Lehmann's and Ritz's bounds from two functions for a well between two plateaus

(a) A particle on the line has H = −d²/dx² + V with V = 36 tanh⁴x + (1/4) tanh x (ħ²/2m = 1). E₀ < E₁ < … are its levels. Enclose E₀ and E₁ with 2 × 2 matrices.
(b) As in (a), with V = 36 tanh⁴x + 4 tanh x.

Bounds, including those on roots, are rounded outwards (lower ones down, upper ones up). Percentage gaps come from the rounded numbers as printed.

(a) Put t = tanh x ∈ (−1, 1), so that t′ = 1 − t² and V = 36t⁴ + t/4, which tends to 143/4 on the left and 145/4 on the right.

Let E₂ mean the edge of the continuum if there is no third level. The Rosen–Morse potential V₀ = 1147t²/36 has levels eₙ = 1147/36 − (31/6 − n)² while 31/6 − n > 0, and a continuum from 1147/36. Since
  V − V₀ + 29/4 = 36t⁴ − 1147t²/36 + t/4 + 29/4 = (t + 2/3)²[36(t − 2/3)² + 5/36] + (7t/108 + 25/324) ≥ 0
min–max gives E₂ ≥ 131/6 − 29/4 = 175/12 > 29/2.

Put K = H − 29/2, and take χ₁ = φ = e^(−x/2) sech⁴x and χ₂ = tφ. Then Kχ₁ = (36t⁴ − 20t² − 15t/4 − 43/4)φ and Kχ₂ = (36t⁵ − 30t³ − 19t²/4 − 3t/4 + 1)φ. Averaging over the normalized φ², (n + 8)⟨tⁿ⁺¹⟩ = n⟨tⁿ⁻¹⟩ − ⟨tⁿ⟩, so ⟨t⟩ = −1/8, ⟨t²⟩ = 1/8, ⟨t³⟩ = −3/80, ⟨t⁴⟩ = 3/80, ⟨t⁵⟩ = −1/64, ⟨t⁶⟩ = 1/64, ⟨t⁷⟩ = −1/128, ⟨t⁸⟩ = 1/128, ⟨t⁹⟩ = −9/2048 and ⟨t¹⁰⟩ = 9/2048. Then
  A₁₁ = (χ₁, Kχ₁) = ⟨36t⁴ − 20t² − 15t/4 − 43/4⟩ = 27/20 − 5/2 + 15/32 − 43/4 = −1829/160
  A₁₂ = (χ₁, Kχ₂) = ⟨36t⁵ − 30t³ − 19t²/4 − 3t/4 + 1⟩ = −9/16 + 9/8 − 19/32 + 3/32 + 1 = 17/16
  A₂₂ = (χ₂, Kχ₂) = ⟨36t⁶ − 30t⁴ − 19t³/4 − 3t²/4 + t⟩ = 9/16 − 9/8 + 57/320 − 3/32 − 1/8 = −193/320
  B₁₁ = (Kχ₁, Kχ₁) = ⟨1296t⁸ − 1440t⁶ − 270t⁵ − 374t⁴ + 150t³ + 7105t²/16 + 645t/8 + 1849/16⟩ = 81/8 − 45/2 + 135/32 − 561/40 − 45/8 + 7105/128 − 645/64 + 1849/16 = 85239/640
  B₁₂ = (Kχ₁, Kχ₂) = ⟨1296t⁹ − 1800t⁷ − 306t⁶ + 186t⁵ + 487t⁴/2 + 5685t³/16 + 271t²/8 + 69t/16 − 43/4⟩ = −729/128 + 225/16 − 153/32 − 93/32 + 1461/160 − 3411/256 + 271/64 − 69/128 − 43/4 = −13527/1280
  B₂₂ = (Kχ₂, Kχ₂) = ⟨1296t¹⁰ − 2160t⁸ − 342t⁷ + 846t⁶ + 357t⁵ + 1081t⁴/16 − 423t³/8 − 143t²/16 − 3t/2 + 1⟩ = 729/128 − 135/8 + 171/64 + 423/32 − 357/64 + 3243/1280 + 1269/640 − 143/128 + 3/16 + 1 = 4761/1280
and the overlaps are S = [[1, −1/8], [−1/8, 1/8]]. A is negative definite, with determinant 295197/51200.

Write E = 29/2 − s. Ritz's det(A + sS) = 0 is 800s² − 12920s + 42171 = 0, with roots of at least 11.609 and 4.54. Lehmann's det(B + sA) = 0 is 3148768s² − 54826176s + 209555343 = 0, with roots of at most 11.747 and 5.666. The latter is Ritz's method for 1/K on the vectors Kχ, and gives lower bounds on E₀ and E₁, since K has no third negative level.

So 2.753 ≤ E₀ ≤ 2.891 and 8.834 ≤ E₁ ≤ 9.960, gaps of 2.1% and 17% of the numerical spacing. The uncertified numerical values are 2.8267 and 9.4884.

(b) Put t = tanh x ∈ (−1, 1), so that t′ = 1 − t² and V = 36t⁴ + 4t, which tends to 32 on the left and 40 on the right.

The Rosen–Morse potential V₀ = 30t² + 10t/3 has levels eₙ = 30 − (5 − n)² − (25/9)/(5 − n)² while 5 − n > √15/3, and a continuum from 80/3. Since
  V − V₀ + 7 = 36t⁴ − 30t² + 2t/3 + 7 = 36(t² − 5/12)² + (2t/3 + 3/4) ≥ 0
min–max gives E₂ ≥ 1676/81 − 7 = 1109/81 > 27/2.

Put K = H − 27/2, and take χ₁ = φ = e^(−x/2) sech⁴x and χ₂ = tφ. Then Kχ₁ = (36t⁴ − 20t² − 39/4)φ and Kχ₂ = (36t⁵ − 30t³ − t² + t/4 + 1)φ. Averaging over the normalized φ², (n + 8)⟨tⁿ⁺¹⟩ = n⟨tⁿ⁻¹⟩ − ⟨tⁿ⟩, so ⟨t⟩ = −1/8, ⟨t²⟩ = 1/8, ⟨t³⟩ = −3/80, ⟨t⁴⟩ = 3/80, ⟨t⁵⟩ = −1/64, ⟨t⁶⟩ = 1/64, ⟨t⁷⟩ = −1/128, ⟨t⁸⟩ = 1/128, ⟨t⁹⟩ = −9/2048 and ⟨t¹⁰⟩ = 9/2048. Then
  A₁₁ = (χ₁, Kχ₁) = ⟨36t⁴ − 20t² − 39/4⟩ = 27/20 − 5/2 − 39/4 = −109/10
  A₁₂ = (χ₁, Kχ₂) = ⟨36t⁵ − 30t³ − t² + t/4 + 1⟩ = −9/16 + 9/8 − 1/8 − 1/32 + 1 = 45/32
  A₂₂ = (χ₂, Kχ₂) = ⟨36t⁶ − 30t⁴ − t³ + t²/4 + t⟩ = 9/16 − 9/8 + 3/80 + 1/32 − 1/8 = −99/160
  B₁₁ = (Kχ₁, Kχ₁) = ⟨1296t⁸ − 1440t⁶ − 302t⁴ + 390t² + 1521/16⟩ = 81/8 − 45/2 − 453/40 + 195/4 + 1521/16 = 9609/80
  B₁₂ = (Kχ₁, Kχ₂) = ⟨1296t⁹ − 1800t⁷ − 36t⁶ + 258t⁵ + 56t⁴ + 575t³/2 − 41t²/4 − 39t/16 − 39/4⟩ = −729/128 + 225/16 − 9/16 − 129/32 + 21/10 − 345/32 − 41/32 + 39/128 − 39/4 = −5003/320
  B₂₂ = (Kχ₂, Kχ₂) = ⟨1296t¹⁰ − 2160t⁸ − 72t⁷ + 918t⁶ + 132t⁵ − 14t⁴ − 121t³/2 − 31t²/16 + t/2 + 1⟩ = 729/128 − 135/8 + 9/16 + 459/32 − 33/16 − 21/40 + 363/160 − 31/128 − 1/16 + 1 = 1313/320
and the overlaps are S = [[1, −1/8], [−1/8, 1/8]]. A is negative definite, with determinant 122031/25600.

Write E = 27/2 − s. Ritz's det(A + sS) = 0 is 400s² − 5960s + 17433 = 0, with roots of at least 10.902 and 3.997. Lehmann's det(B + sA) = 0 is 488124s² − 7687372s + 25436459 = 0, with roots of at most 11.021 and 4.729.

So 2.479 ≤ E₀ ≤ 2.598 and 8.771 ≤ E₁ ≤ 9.503, gaps of 1.7% and 11% of the numerical spacing. The uncertified numerical values are 2.5482 and 9.3910.